An angle-dependent inverse-square term in two dimensions

(a) In polar coordinates in two dimensions, let K = −∇² − 2/r + V(θ)/r² with V = 2 − 2 cos θ − (1/20) cos 2θ (ħ²/2m = 1). Decide whether K is bounded below, and if so enclose its lowest energy E₀.
(b) As in (a), with V = 2 − 2 cos θ − (1/5) cos 2θ.
(c) As in (a), with V = 2 − 2 cos θ − cos 2θ.

Bounds are rounded outwards (lower ones down, upper ones up). Gaps and percentages come from the rounded numbers as printed.

(a) Let Λ be the lowest level of the angular operator H = −d²/dθ² + V. The radial problem has Λ/r², so by Hardy's inequality K is bounded below if Λ > 0, and not if Λ < 0. The ground state of H has no node, so work among states even in θ. With c = cos θ ∈ [−1, 1], V = −c²/10 − 2c + 41/20.

For real W(θ), integrating ‖ψ′ + Wψ‖² by parts gives H = A†A + U, with A = d/dθ + W and U = V + W′ − W². As A†A ≥ 0, Λ ≥ inf U, and a number lies under U if the difference can be written with no negative term. With W = (bc + a) sin θ, U = b²c⁴ + 2abc³ + (a² − b² + 2b − 1/10)c² + (−2ab + a − 2)c − a² − b + 41/20, and inf U is largest near a = 1.14 and b = −0.207. For W = (7/6 − 7c/30) sin θ,
  W′ = −7c²/15 + 7c/6 + 7/30 and W² = −49c⁴/900 + 49c³/90 − 98c²/75 − 49c/90 + 49/36
  U = 49c⁴/900 − 49c³/90 + 37c²/50 − 13c/45 + 83/90
  U − 53/60 = (1 − c)[(45/112)(c − 14/45)² + c²(247/2800 − 49c/900)] ≥ 0
so Λ ≥ 53/60 > 0.8833.

Take ψ = 1 + 7c/5 + 3c²/5, so that ψ′ = (−6c/5 − 7/5) sin θ. Averaging over the normalized measure, ⟨cⁿ⁺²⟩/⟨cⁿ⟩ = (n + 1)/(n + 2) and odd moments vanish, so ⟨c²⟩ = 1/2, ⟨c⁴⟩ = 3/8 and ⟨c⁶⟩ = 5/16. Then
  norm = ⟨9c⁴/25 + 42c³/25 + 79c²/25 + 14c/5 + 1⟩ = 27/200 + 79/50 + 1 = 543/200
  kinetic = ⟨−36c⁴/25 − 84c³/25 − 13c²/25 + 84c/25 + 49/25⟩ = −27/50 − 13/50 + 49/25 = 29/25
  potential = ⟨−9c⁶/250 − 111c⁵/125 − 1469c⁴/500 − 789c³/250 + 389c²/500 + 187c/50 + 41/20⟩ = −9/800 − 4407/4000 + 389/1000 + 41/20 = 663/500
and Λ ≤ (29/25 + 663/500)/(543/200) = 2486/2715 < 0.9157.

So K is bounded below. Its Friedrichs extension has E₀ = −4/(1 + 2√Λ)², which increases with Λ: E₀ ≥ −4/(1 + 2√(53/60))² > −0.4824 and E₀ ≤ −4/(1 + 2√(2486/2715))² < −0.4711.

So −0.4824 ≤ E₀ ≤ −0.4711, a gap of 2.4% of the binding energy. Numerically (uncertified) E₀ ≈ −0.47184. On the same scale the lower bound misses it by 2.2%, and the upper by 0.16%.

(b) With c = cos θ ∈ [−1, 1], V = −2c²/5 − 2c + 11/5.

With W = (bc + a) sin θ, U = b²c⁴ + 2abc³ + (a² − b² + 2b − 2/5)c² + (−2ab + a − 2)c − a² − b + 11/5, and inf U is largest near a = 1.21 and b = −0.170. For W = (49/40 − 3c/16) sin θ,
  W′ = −3c²/8 + 49c/40 + 3/16 and W² = −9c⁴/256 + 147c³/320 − 9379c²/6400 − 147c/320 + 2401/1600
  U = 9c⁴/256 − 147c³/320 + 4419c²/6400 − 101c/320 + 1419/1600
  U − 67/80 = (1 − c)[(c − 1/3)²(513/1280 − 9c/256) + (31/6400)(c + 1)] ≥ 0
so Λ ≥ 67/80 = 0.8375.

Take ψ = 1 + 3c/2 + 3c²/4, so that ψ′ = (−3c/2 − 3/2) sin θ. Averaging over the normalized measure, ⟨cⁿ⁺²⟩/⟨cⁿ⟩ = (n + 1)/(n + 2) and odd moments vanish, so ⟨c²⟩ = 1/2, ⟨c⁴⟩ = 3/8 and ⟨c⁶⟩ = 5/16. Then
  norm = ⟨9c⁴/16 + 9c³/4 + 15c²/4 + 3c + 1⟩ = 27/128 + 15/8 + 1 = 395/128
  kinetic = ⟨−9c⁴/4 − 9c³/2 + 9c/2 + 9/4⟩ = −27/32 + 9/4 = 45/32
  potential = ⟨−9c⁶/40 − 81c⁵/40 − 381c⁴/80 − 15c³/4 + 37c²/20 + 23c/5 + 11/5⟩ = −9/128 − 1143/640 + 37/40 + 11/5 = 203/160
and Λ ≤ (45/32 + 203/160)/(395/128) = 1712/1975 < 0.8669.

So K is bounded below. Its Friedrichs extension has E₀ = −4/(1 + 2√Λ)², which increases with Λ: E₀ ≥ −4/(1 + 2√(67/80))² > −0.4994 and E₀ ≤ −4/(1 + 2√(1712/1975))² < −0.4883.

So −0.4994 ≤ E₀ ≤ −0.4883, a gap of 2.3% of the binding energy. Numerically (uncertified) E₀ ≈ −0.49017. On the same scale the lower bound misses it by 1.9%, and the upper by 0.38%.

(c) With c = cos θ ∈ [−1, 1], V = −2c² − 2c + 3.

With W = a sin θ, U = (a² − 2)c² + (a − 2)c + 3 − a², and inf U is largest near a = 1.51. For W = (38/25) sin θ,
  W′ = 38c/25 and W² = 1444/625 − 1444c²/625
  U = 194c²/625 − 12c/25 + 431/625
  U − 63/125 = 194c²/625 − 12c/25 + 116/625 = (9/29)(c − 58/75)² + c²/18125 ≥ 0
so Λ ≥ 63/125 = 0.504.

Take ψ = 1 + 2c + c², so that ψ′ = (−2c − 2) sin θ. Averaging over the normalized measure, ⟨cⁿ⁺²⟩/⟨cⁿ⟩ = (n + 1)/(n + 2) and odd moments vanish, so ⟨c²⟩ = 1/2, ⟨c⁴⟩ = 3/8 and ⟨c⁶⟩ = 5/16. Then
  norm = ⟨c⁴ + 4c³ + 6c² + 4c + 1⟩ = 3/8 + 3 + 1 = 35/8
  kinetic = ⟨−4c⁴ − 8c³ + 8c + 4⟩ = −3/2 + 4 = 5/2
  potential = ⟨−2c⁶ − 10c⁵ − 17c⁴ − 8c³ + 8c² + 10c + 3⟩ = −5/8 − 51/8 + 4 + 3 = 0
and Λ ≤ (5/2)/(35/8) = 4/7 < 0.572.

So K is bounded below. Its Friedrichs extension has E₀ = −4/(1 + 2√Λ)², which increases with Λ: E₀ ≥ −4/(1 + 2√(63/125))² > −0.684 and E₀ ≤ −4/(1 + 2√(4/7))² = −4/(1 + 4√7/7)² < −0.633.

So −0.684 ≤ E₀ ≤ −0.633, a gap of 7.6% of the binding energy. Numerically (uncertified) E₀ ≈ −0.6667. On the same scale the lower bound misses it by 2.6%, and the upper by 5.1%.